Weighted clusters for the SU(3) Heisenberg model on a bond-depleted square lattice, J = (0.6, 0.8, 1, 0.6)

SU(3) spins, each with three colours, sit on an infinite square lattice with 1/8 of its bonds removed. Its 2D cell has four sites (A1, A2, B, C), and A1(1,0) is A1 shifted by (1,0) cells. Each cell's seven bonds form four symmetry classes:
class 1, J₁ = 0.6: A1–A1(1,0), A2–A2(1,0) (making chains)
class 2, J₂ = 0.8: B–B(1,0) (making chains)
class 3, J₃ = 1: A1–C, A2–C(0,1) (making three-site paths)
class 4, J₄ = 0.6: A1–B, A2–B (making three-site paths)
H = Σ J Pᵢⱼ counts each bond once. Pᵢⱼ swaps two sites' colours. Bound the ground-state energy per site, e.

Bounds are rounded outwards (lower ones down, upper ones up). Unless stated otherwise, gaps and percentages come from the printed numbers.

Let p₁, p₂, p₃, p₄ be the means of ⟨P⟩ over each class. Then e = 0.3 p₁ + 0.2 p₂ + 0.5 p₃ + 0.3 p₄. The contents of Young diagrams with at most three rows show p₃ ≥ −1 on a bond, 2p₁ + p₃ ≥ −2 on a three-arm star (A1, C, A1(1,0), A1(−1,0)), 2p₂ + 2p₄ ≥ −2 on a four-arm star (B, A1, A2, B(1,0), B(−1,0)) and 2p₁ + p₃ + p₄ ≥ −2 on a four-arm star (A1, B, C, A1(1,0), A1(−1,0)). Multiplying by 0.35, 0.05, 0.1 and 0.1 and summing gives e ≥ −0.8500.

Any state bounds e from above. These repeat a unit along the given cell vectors, perhaps with commuting or disjoint gates on top, so that interval arithmetic can evaluate them on the infinite lattice.
optimized unit | repeated by | e ≤
eight unentangled spins | (2,0) (0,1) | 10⁻⁶
two 9-site and one 6-site cluster | (4,−1) (2,1) | −0.4966
two 9-site and one 6-site cluster joined by seven 3-site and one 2-site gate | (4,−1) (2,1) | −0.5313

For Anderson's cluster bound, spread one cell's total couplings, 1.2 for p₁, 0.8 for p₂, 2 for p₃ and 1.2 for p₄, over the matching terms in a cluster, to make an operator W. Averaged over its symmetry copies, ⟨W⟩ = 4e in the ground state, so e ≥ λ/4 for its lowest eigenvalue λ. The weights can be tuned, and other terms added with weights that cancel over equivalent places, since neither changes that average. These are four of 19 clusters tried with tuned weights, each the best trade-off of bound and simplicity in its size range, except II, picked as a weaker contrast:
I, A1 with its four neighbours and three further sites: A1, B, C, A2(0,−1), A1(1,0), A1(−1,0), B(1,0), B(−1,0)
II, a square with two of its eight neighbours and two further sites: A1, B, B(1,0), A1(1,0), A1(−1,0), A1(2,0), C(−1,0), C(2,0)
III, A1 with its four neighbours and five further sites: A1, B, C, A2(0,−1), A1(1,0), A1(−1,0), B(1,0), B(−1,0), C(1,0), C(−1,0)
IV, A1 with its four neighbours and six further sites: A1, B, C, A2(0,−1), A2, A1(1,0), A1(−1,0), B(1,0), B(−1,0), C(1,0), C(−1,0)

The table has certified lower bounds on e, with the number of free weights in brackets. The gap is from a row's best bound to the best trial state's energy, relative to 0.9646, that state's depth below the infinite-temperature energy 13/30.
cluster | sites | bonds by class | equal weights | tuned weights | added pair terms | added three-site terms | gap | seconds
I | 8 | 2+2+2+3 | −0.7882 | −0.7101 (2) | −0.7100 (3) | −0.7091 (5) | 18% | 0.7
II | 8 | 3+1+2+2 | −0.9220 | −0.8929 (1) | −0.8919 (2) | −0.8814 (3) | 36% | 0.5
III | 10 | 2+2+4+3 | −0.7413 | −0.7024 (3) | −0.6964 (8) | not run | 17% | 2
IV | 11 | 2+2+4+4 | −0.7649 | −0.6974 (4) | −0.6857 (10) | not run | 16% | 7
On IV, tuned weights close 29% of the gap from −0.7649 and added pair terms 5.0%.

Number the sites of IV from 1 to 11. Each row's terms share its weight evenly.
for | terms | equal weight | mean in a ground state of that W | tuned weight
p₁ | 1–6, 1–7 | 1.2 | −0.397 | 1.2
p₂ | 2–8, 2–9 | 0.8 | −0.456 | 0.8
p₃ | 1–3 | 0.5 | −0.528 | 1.12
p₃ | 3–4 | 0.5 | −0.939 | 0.5
p₃ | 6–10, 7–11 | 1 | −0.935 | 0.38
p₄ | 1–2 | 0.3 | 0.007 | 0.66
p₄ | 2–5 | 0.3 | −0.928 | 0.15
p₄ | 6–8, 7–9 | 0.6 | −0.457 | 0.39
Equal weights let p₄ be −0.928 on 2–5 but 0.007 on the equivalent 1–2. Tuning gives these two terms the weights 0.15 and 0.66, and both means become −0.131 in a mixture of the tuned W's lowest states. For the Young diagrams [4,4,3], [5,4,2], [5,3,3], [6,3,2], [6,4,1], W's lowest levels are −2.7892, −2.7571, −2.7193, −2.5070, −2.4261, and no other sector goes below the least of them. With these rounded weights, interval Cholesky factorization proves W ≥ −2.7893, so e ≥ −0.6974.

That optimum still tells apart operators that the lattice makes equivalent. Added terms equalize the sets (a), (b) and (c) in turn, each the best of up to four tried, using five of the six further free weights.
set | added terms | mean just before its turn | weight
(a) | P on 1–10, 1–11 | 0.322 | 0.2
(a) | P on 3–6, 3–7 | 0.148 | −0.2
(a) | P on 4–10, 4–11 | 0.096 | 0
(b) | P on 1–8, 1–9 | 0.483 | 0
(b) | P on 2–6, 2–7 | 0.554 | 0.2
(b) | P on 5–8, 5–9 | 0.416 | −0.2
(c) | P on 2–10, 2–11 | 0.382 | 0.1
(c) | P on 3–8, 3–9 | 0.323 | −0.1
The eight earlier weights are now 1.2, 0.8, 1.4, 0.4, 0.2, 0.7, 0.2, 0.3. With this rounding, W ≥ −2.7499, so e ≥ −0.6875, a gain of 0.0099. With unrounded weights, the three steps bring 59%, 33% and 8% of the gain. The table's −0.6857 comes from a separate certificate, with all ten free weights tuned to seven decimals.

The best lower bound is the table's entry for IV with added pair terms, whose certificate isn't printed. So −0.6857 ≤ e ≤ −0.5313, which is 0.5313 to 0.6857 below the unentangled state's 0.
uncertified mean | optimum of cluster IV | best trial state | difference × coefficient in e
p₁ | −0.3190 | −0.0783 | 0.0722
p₂ | −0.7721 | −0.5468 | 0.0451
p₃ | −0.7983 | −0.8394 | −0.0206
p₄ | −0.1214 | 0.0707 | 0.0576
The last column adds up to 0.1543, which differs from cluster IV's gap of 0.1544 owing to rounding.

Retuning cluster I, without added terms, at other values of J₂ gives these bounds, beside its uncertified means:
J₂ | e ≥ | p₁ | p₂ | p₃ | p₄
0.2 | −0.6243 | −0.16 | −0.09 | −0.72 | −0.71
0.4 | −0.6419 | −0.24 | −0.53 | −0.78 | −0.42
0.6 | −0.6729 | −0.29 | −0.69 | −0.79 | −0.28
1 | −0.7510 | −0.36 | −0.84 | −0.79 | −0.13
1.2 | −0.7940 | −0.38 | −0.88 | −0.79 | −0.08
1.6 | −0.8838 | −0.40 | −0.92 | −0.79 | −0.01
Used as a trial state at another J₂, the original ground state has energy e + (0.25 p₂)(J₂ − 0.8), which can't be below that row's bound. Since e ≤ −0.5313, J₂ = 0.2 gives p₂ ≤ (−0.6243 + 0.5313)/(−0.15) ≤ 0.620.